Two qubits with YY coupling, and one mode with anisotropic coupling

With Pauli matrices X, Y, Z and an untruncated oscillator a, in units of a's quantum,
H = 1.5(Z₁ + Z₂) + 0.5Y₁Y₂ + a†a + [(X₁ + X₂ + 0.5i(Y₁ + Y₂))a† + h.c.].
Bound the ground energy E from below, by sums of squares and by constraints on the ground state's moments.

Bounds are rounded outwards (lower ones down, upper ones up). Gaps and percentages come from the printed numbers, unless stated otherwise.

H is real and commutes with Z₁Z₂(−1)^(a†a) and the relabelling (2 → 1, 1 → 2). A Ritz state with up to 20 quanta gives E ≤ −4.77986, which is S ≈ 1.74 below the uncoupled level at −3.041. Dropping the square A†A with A = X₁ + X₂ + 0.5i(Y₁ + Y₂) + a leaves −2.5 + 2.5(Z₁ + Z₂) − 2X₁X₂, so E ≥ −7.8852, a gap of 1.8 S.

Any other squares A†A may be dropped too, if what remains acts on the qubits alone. Letting A combine a, a† and qubit operators of the same symmetry gives −5.1795, closing 87% of that gap. Further terms in A, the best pair first, with the runners-up in brackets:
X₁X₂a and X₁X₂a†: −4.9978, 93% closed (in their place, the pair with Z₁Z₂a would reach about −5.0382 and that with Y₁Y₂a −5.0730).
Y₁Y₂a and Y₁Y₂a†: −4.9399, 95% closed (in their place, the pair with Z₁Z₂a would reach about −4.9399 and that with (Z₁a + Z₂a) −4.9978).
(Z₁a + Z₂a) and (Z₁a† + Z₂a†): −4.8268, 98% closed (in their place, the pair with (i(X₁Y₂a + Y₁X₂a)) would reach about −4.8268 and that with Z₁Z₂a −4.9399).

Pruned and rounded, such a certificate is H = R + Σ Qᵢⱼvᵢ†vⱼ, with Q positive semidefinite and given by its lower triangle:
v = (X₁ + X₂, i(Y₁ + Y₂), X₁Z₂ + Z₁X₂, i(Y₁Z₂ + Z₁Y₂), a, a†, X₁X₂a, X₁X₂a†),
Q = [1.057; −0.37, 0.358; 0.37, −0.211, 0.358; −0.011, 0.005, −0.005, 0.002; 0.344, −0.009, 0.009, −0.002, 0.195; 0.156, −0.259, −0.009, −0.002, 0, 0.305; 0.344, −0.009, 0.009, −0.002, 0.193, 0, 0.195; 0.156, 0.009, 0.259, −0.002, 0, −0.193, 0, 0.305].
Expanding reproduces H's terms with oscillators, here up to adjoints and relabelling:
X₁a: 0.344 + 0.156 + 0.344 + 0.156 = 1
iY₁a: 0.009 − 0.259 + 0.009 − 0.259 = −0.5
a†a: 0.195 + 0.305 + 0.195 + 0.305 = 1
X₁Z₂a: 0.009 − 0.009 + 0.009 − 0.009 = 0
iY₁Z₂a: 0.002 − 0.002 + 0.002 − 0.002 = 0
X₁X₂a†a: 2·0.193 − 2·0.193 = 0
What remains is R = −4.16 − 0.888(X₁X₂ + Y₁Y₂ + Z₁Z₂), whose lowest eigenvalue gives E ≥ −5.048. This short version closes 91% of the first gap.

Allowing every A that is linear in the oscillator is the same as minimizing ⟨H⟩ over moments of degree 2 with all ⟨A†A⟩ ≥ 0, and gives −4.8268. An eigenstate also has ⟨[H, O]⟩ = 0, which that optimum violates. Of the most violated cases, these four gain most, with shares from unrounded bounds:
[H, X₁Z₂a] = −Z₂ − 0.5(X₁X₂ − Z₁Z₂) − iX₁Y₂ − X₁Z₂a + 3iY₁Z₂a + X₁X₂a² − X₁X₂a†a − Z₁Z₂a² + Z₁Z₂a†a − 2i(X₁Y₂a² + X₁Y₂a†a) has the mean −0.46. Imposed alone, it closes 14% of what is left.
[H, X₁a] = −1 + 0.5Z₁ − X₁X₂ − 0.5iX₁Y₂ − X₁a + 3iY₁a − iZ₁Y₂a − Z₁a² + Z₁a†a has the mean 0.15. Imposed alone, it closes 4.0% of what is left.
[H, iY₁a] = 0.5 − Z₁ − iY₁X₂ + 0.5Y₁Y₂ + 3X₁a − iY₁a − 2(Z₁a² + Z₁a†a) has the mean 0.47. Imposed alone, it closes 2.5% of what is left.
[H, iY₁Z₂a] = 0.5Z₂ − 0.5iY₁X₂ + Y₁Y₂ − Z₁Z₂ − X₂a + 3X₁Z₂a − iY₁Z₂a + i(Y₁X₂a² − Y₁X₂a†a) + 2(Y₁Y₂a² + Y₁Y₂a†a − Z₁Z₂a² − Z₁Z₂a†a) has the mean −0.11. Imposed alone, it closes under 1% of what is left.
A ground state has ⟨O†[H, O]⟩ ≥ 0 as well, since O cannot lower its energy. One case limits the fourth moment:
O = a²: ⟨2(X₁a†²a + X₂a†²a) + i(Y₁a†²a + Y₂a†²a) + 2a†²a²⟩ ≤ 0.

In the table O runs over the products whose commutator fits the degree, and ⟨Oᵢ†[H, Oⱼ]⟩ is a positive matrix.
constraints | moments | lower bound | gap/S | time
degree 2: squares | 19 | −4.8268 | 0.027 | 10 ms
and [H, O] | 19 | −4.8041 | 0.014 | 10 ms
and O†[H, O] | 19 | −4.8041 | 0.014 | 20 ms
degree 4: squares alone | 44 | −4.8268 | 0.027 | 20 ms
and O†[H, O] for O = a² | 44 | −4.8148 | 0.020 | 20 ms
and [H, O] | 44 | −4.7926 | 0.0073 | 20 ms
and O†[H, O] | 44 | −4.78078* | 5.3e-4 | 70 ms
*Proved, but the solver was too inaccurate to tell whether these constraints give more.
Squares of degree 4 alone gain nothing, as their quartic terms cannot cancel. The solver's residuals are bounded with the ground state's ‖aᵏψ‖ ≤ 3ᵏ, which follows from taking those powers for O. Maximizing ⟨H⟩ under the last row's constraints gives E ≤ −4.757 with no trial state.

With ⟨H⟩ held below the Ritz bound, the sixth row encloses these moments of the equal mixture of ground states:
moment | first row's optimum (uncertified) | proved
⟨Z₁⟩ | −0.451 | [−0.48, −0.42]
⟨Y₁Y₂⟩ | −0.061 | [−0.047, −0.038]
⟨X₁a⟩ | −1.528 | [−1.61, −1.42]
⟨iY₁a⟩ | 0.110 | [0.09, 0.12]
⟨a²⟩ | 2.947 | [2.74, 3.11]
⟨a†a⟩ | 2.889 | [2.59, 3.13]